Saturation field of competing exchange on the frustrated bilayer breathing kagome lattice, J = (0.4, 1, 1, −1, 0.5)

Spins 1/2 sit on the infinite frustrated bilayer breathing kagome lattice. Its 2D cell has six sites (A1 to A6), and A4(0,−1) is A4 shifted by (0,−1) cells. Each cell's 27 bonds form five symmetry classes:
class 1, J₁ = 0.4: A1–A4, A1–A5, A2–A3, A2–A6, A3–A6, A4–A5 (in a layer, making triangles)
class 2, J₂ = 1: A1–A4(0,−1), A1–A5(1,−1), A2–A3(0,−1), A2–A6(1,−1), A3–A6(1,0), A4–A5(1,0) (in a layer, making triangles)
class 3, J₃ = 1: A1–A2, A3–A4, A5–A6 (rungs, making dimers)
class 4, J₄ = −1: A1–A3, A1–A6, A2–A4, A2–A5, A3–A5, A4–A6 (diagonals between the layers, making hexagons)
class 5, J₅ = 0.5: A1–A3(0,−1), A1–A6(1,−1), A2–A4(0,−1), A2–A5(1,−1), A3–A5(1,0), A4–A6(1,0) (diagonals between the layers, making hexagons)
H = Σ J Sᵢ·Sⱼ − h Σ Sᶻᵢ counts each bond once, with ħ = 1. Bound h*, the least h at which the fully polarized state is a ground state.

Bounds are rounded outwards (lower ones down, upper ones up), and a tiny safety margin can shift even round values. Gaps come from the printed bounds.

Let p₁, p₂, p₃, p₄, p₅ average the singlet projector Π = 1/4 − S·S by class, and n average ν = 1/2 − Sᶻ. A cell's energy exceeds the polarized state's by −2.4 p₁ − 6p₂ − 3p₃ + 6p₄ − 3p₅ + 6hn. Since 0 ≤ Πᵢⱼ ≤ νᵢ + νⱼ, and the antiferromagnetic couplings sum to 4.8 at A1, h* ≤ 4.8.

Give a magnon, or one flipped spin, the amplitudes u = −1, 1, −1, 1, 0, 0 on A1, A2, A3, A4, A5, A6 in every cell. A bond's Π is then (Δu)²/2, and by class Σ(Δu)² is 4 × 1² + 2 × 2² = 12, 4 × 1² + 2 × 2² = 12, 2 × 2² = 8, 4 × 1² = 4 and 4 × 1² = 4. So h* ≥ (0.4 × 12 + 12 + 8 − 4 + 0.5 × 4)/(2 × 4) = 57/20 = 2.85.

A search for compact bound states of two, three or four magnons found none that beats one magnon.

Spread the coefficients of −2.4 p₁ − 6p₂ − 3p₃ + 6p₄ − 3p₅ + 6hn over a cluster to make an operator W, perhaps with added terms whose weights cancel over equivalent places. If W ≥ 0, then summing its symmetry copies shows that no state lies below the polarized one, so h* ≤ h. Here are three of 36 clusters tried with tuned weights, each the best trade-off of bound and simplicity in its size range:
I, A1 with five of its nine neighbours: A1, A2, A4(0,−1), A5(1,−1), A3, A6
II, A1 with seven of its nine neighbours: A1, A2, A4, A5, A3, A6, A4(0,−1), A5(1,−1)
III, a tetrahedron with two of its ten neighbours and four further sites: A1, A2, A3, A4, A5, A6, A3(−1,0), A4(−1,0), A1(−1,1), A2(−1,1)
The table has the best h at which a search by Newton's method certified each, to 0.001, with the number of free weights in brackets.
cluster | sites | equal weights | tuned weights | added pair terms | added three-site terms | gap relative to 2.850 | seconds
I | 6 | 4.747 | 2.970 (5) | 2.962 (9) | 2.959 (11) | 3.8% | 1
II | 8 | 5.001 | 2.860 (11) | 2.856 (25) | 2.855 (61) | 0.18% | 2
III | 10 | 3.917 | 2.851 (8) | 2.851 (20) | 2.851 (46) | 0.035% | 2

At h = 2.86, number the sites of III from 1 to 10 and share out these weights evenly:
Π, class 1, total −2.4: −1.03 over 1–4, 2–3; −1.37 over 1–5, 2–6, 3–6, 4–5
Π, class 2, total −6: −4.02 over 5–8, 5–9, 6–7, 6–10; −1.98 over 7–10, 8–9
Π, class 3, total −3: −1.53 over 1–2, 3–4; −0.43 over 5–6; −1.04 over 7–8, 9–10
Π, class 4, total 6: 1.77 over 1–3, 2–4; 4.23 over 1–6, 2–5, 3–5, 4–6
Π, class 5, total −3: −2.02 over 5–7, 5–10, 6–8, 6–9; −0.98 over 7–9, 8–10
ν, total 17.16: 3.73 over 1, 2, 3, 4; 4.35 over 5, 6; 9.08 over 7, 8, 9, 10
With 1 to 6 flipped spins, W's lowest levels are 0.0037, 0.015, 0.24, 0.84, 2.4, 4.2, and no other sector of flipped spins goes below the least of them. Interval Cholesky factorization proves W ≥ 0.0037 outside the polarized state, where it vanishes, so h* ≤ 2.86. The table's 2.851 comes from a separate certificate at that h, with the weights tuned to seven decimals.

The best upper bound is the table's entry for III with tuned weights, whose certificate isn't printed. So 2.850 ≤ h* ≤ 2.851. The two sides are only 0.001 apart.